A moment hierarchy for Cr₁₆ as a sawtooth ring of 8 triangles

All 16 sites are Cr³⁺ (s = 3/2). H = Σ J Sᵢ·Sⱼ over 24 bonds (model values, cm⁻¹):
J = 20 on 1–2, 1–16, 2–3, 3–4, 4–5, 5–6, 6–7, 7–8, 8–9, 9–10, 10–11, 11–12, 12–13, 13–14, 14–15, 15–16
J = 4 on 1–3, 1–15, 3–5, 5–7, 7–9, 9–11, 11–13, 13–15
It has 4.3×10⁹ states and 16 site symmetries. Enclose its ground-state energy E₀.

Bounds are rounded outwards (lower ones down, upper ones up). Gaps and percentages come from the printed bounds.

Luttinger–Tisza. As a matrix, J + diag(μ) ⪰ 0 for μ = 32 on {1,3,5,7,9,11,13,15} and 40 on {2,4,6,8,10,12,14,16}. Then H + ½Σ μSᵢ² is a sum of squares, and E₀ ≥ −½Σ μ s(s+1) = −½(8×32×3.75 + 8×40×3.75) ≥ −1080.00. With s² instead, unentangled states have ⟨H⟩ ≥ −648.00.

Or split H into solvable pieces and their symmetry images, and add up the minima. S(A) sums the spins on the sites A:
  16 S₁·S(2,16) ≥ −16×(3/2)×(3 + 1) = −96 [8 images]
  2 S(1,2,3)² ≥ 2×(1/2)×(3/2) = 1.5 [8 images]
Pairs in several pieces get their full J: 16 + 4 = 20 on 1–2 (and pairs equivalent by symmetry). Subtract the squares' s(s+1) terms, 48×3.75 = 180. So E₀ ≥ −8×96 + 8×1.5 − 180 = −936. Luttinger–Tisza's optimum would make 16 S₁·S(2,16) ≈ −120, below its minimum.

Matrix-product states of spin 0 keeping 10, 30 and 100 multiplets (2 s) certify E₀ ≤ −847.59, −848.66 and −848.67. From below, minimize ⟨H⟩ over moments that obey ⟨O†O⟩ ≥ 0 for O in a growing span of operators, and two commutator conditions that any ground state meets. Quadratics are Sᵢ·Sⱼ, Sᵢ×Sⱼ and the symmetric traceless tensors SᵢᵃSⱼᵇ (also with i = j). Gaps are relative to the best trial energy, −848.67:
  the identity and the 16 spins, which is Luttinger–Tisza with the best μ (12 moments, <0.1 s): E₀ ≥ −1080.00, gap 27%
  + quadratics on the 24 bonds (106 moments, 0.1 s): E₀ ≥ −864.69, gap 1.9%
  + quadratics on 56 pairs within distance 2 (310 moments, 0.3 s): E₀ ≥ −859.50, gap 1.3%
  + quadratics on all 120 pairs (518 moments, 1 s): E₀ ≥ −856.75, gap 0.95%
  + ⟨[H, Sᵢ·Sⱼ×Sₖ]⟩ = 0 (518 moments, 1 s): E₀ ≥ −856.49, gap 0.92%
  + ⟨[O†, [H, O]]⟩ ≥ 0 (518 moments, 3 s): E₀ ≥ −854.93, gap 0.74%
  + Sᵢ(Sⱼ·Sₖ) and Sᵢ·Sⱼ×Sₖ on connected sites (1435 moments, 6 s): E₀ ≥ −851.06, gap 0.28%
So −53.192 ≤ E₀/16 ≤ −53.041. Entanglement gains at least −648 + 848.67 = 200.67 cm⁻¹, and the enclosure's width, 2.39, is 1.2% of that.

The quadratics gain 223.25 in reaching −856.75. That bound falls to −867.37 (5% of the gain lost) without Sᵢ·Sⱼ, falls to −973.56 (52% of the gain lost) without Sᵢ×Sⱼ and falls to −856.86 (under 1% of the gain lost) without the tensors.

Uncertified mean ⟨Sᵢ·Sⱼ⟩ in the last relaxation (trial state in brackets), for 100 of the 120 pairs:
  distance 1: −2.84 (−2.83) on 16 pairs like 1–2, 1.77 (1.79) on 8 pairs like 1–3
  distance 2: −1.43 (−1.47) on 16 pairs like 1–4, 1.18 (1.23) on 8 pairs like 1–5, 1.78 (1.80) on 8 pairs like 2–4
  distance 3: −1.05 (−1.12) on 16 pairs like 1–6, 0.96 (1.03) on 8 pairs like 1–7
  distance 4: −0.92 (−0.99) on 16 pairs like 1–8
  distance 5: 0.90 (0.97) on 4 pairs like 2–10
The pieces' gap of 10% arises as the trial state's unrounded correlations give 16 S₁·S(2,16) ≈ −90.6 against −96 and 2 S(1,2,3)² ≈ 7.0 against 1.5.

With ⟨H⟩ at most the trial energy, quadratics and commutators certify that in any ground state ⟨Sᵢ·Sⱼ⟩, averaged over the 8 pairs like 1–3, is in [1.58, 1.89], out of [−3.75, 2.25]. Likewise S(S+1) ≤ 2.5, so the total spin is at most 1.